Two proposed lower bounds for masses 5, 1 and ∞ and charges −1, −3/2 and 3

In the 3D continuum (ħ = 1), three particles with masses 5, 1 and ∞ and charges −1, −3/2 and 3 have
H = p₁²/10 + p₂²/2 + 3/(2r₁₂) − 3/r₁₃ − 9/(2r₂₃).
E is the bottom of the spectrum, with particle 3 fixed.
Test these claims.
(a) The exact ground state has ⟨1/r₁₂⟩ ≥ 1/(⟨r₁₃⟩ + ⟨r₂₃⟩), and 1s orbitals have ⟨r⟩ = 0.1 and 1/3, so E ≥ −261/8 + (3/2)/(0.1 + 1/3).
(b) Particle 1 has at least −45/2, and screens particle 2's attraction from 9/2 to 3, so E ≥ −45/2 − 1·3²/2.

Final and intermediate bounds are rounded outwards (lower ones down, upper ones up) unless marked otherwise, with their coefficients rounded in the safe direction. The gap comes from the printed bounds.

1. A trial state. Any state's mean energy bounds E from above. Put r₁₂ = x + y, r₁₃ = x + z, r₂₃ = y + z, with volume r₁₂r₁₃r₂₃ dx dy dz. For the weight exp(−αx − βy − γz), let Π = αβγ. In units of 1/Π³, the overlap (the integral of 1) is 2(α + β + γ)(αβ + αγ + βγ) − 4Π, and the integral of 1/r₁₂ is 2α²β² + (α + β + γ)Π. By parts, ψ = e^(−F) has ⟨p²⟩ = ⟨∇²F⟩/2. Take ψ = exp(−7r₁₃ − 3r₂₃/2).
ψ² has (α, β, γ) = (14, 3, 17), Π = 714 and overlap 2·34·331 − 4·714 = 19652. 1/r₁₂ gives 2·42² + 24276 = 27804, 1/r₁₃ gives 2·238² + 24276 = 137564 and 1/r₂₃ gives 2·51² + 24276 = 29478.
Then p₁² gives 7·137564 = 962948 and p₂² gives (3/2)·29478 = 44217. The kinetic energy is 0.1·962948 + (1/2)·44217 = 118403.3 and the net attraction is −(3/2)·27804 + 3·137564 + (9/2)·29478 = 503637.
Multiplying the exponents by λ gives ⟨H⟩ ≤ 6.025λ² − 25.627λ. At λ ≈ 2.127, E ≤ −25.627²/(4·6.025) ≤ −27.25.

2. A bound that holds. Without 3/(2r₁₂) the ground state is exp(−15r₁₃ − 9r₂₃/2), at −45/2 − 81/8 = −261/8, and the next level is 243/32 higher. The bare ground state has ⟨r₁₂⟩ = 3/30 + 3/9 − (3·15² + 7·15·(9/2) + 3·(9/2)²)/(2·(39/2)³) ≤ 0.3519, so by Cauchy–Schwarz 3/(2r₁₂) is at least (3/2)/0.3519 times its projector. That lifts this one state and leaves the next level where it is.
E ≥ −261/8 + min((3/2)/0.3519, 243/32) ≥ −28.37.

3. The claims.
(a) comes to −29.16 (rounded up). That's true, as E ≥ −28.37, but the argument fails. Those radii belong to the bare orbitals, and nothing here bounds the exact state's.
(b) comes to −27, and is false: the trial state lies at least 0.25 below it. By Newton's theorem 3/(2r₂₃) is the most that a spherical cloud can repel, so this is an upper bound.

Result: −28.37 ≤ E ≤ −27.25. The gap is 4.1% of the trial state's total binding, 27.25.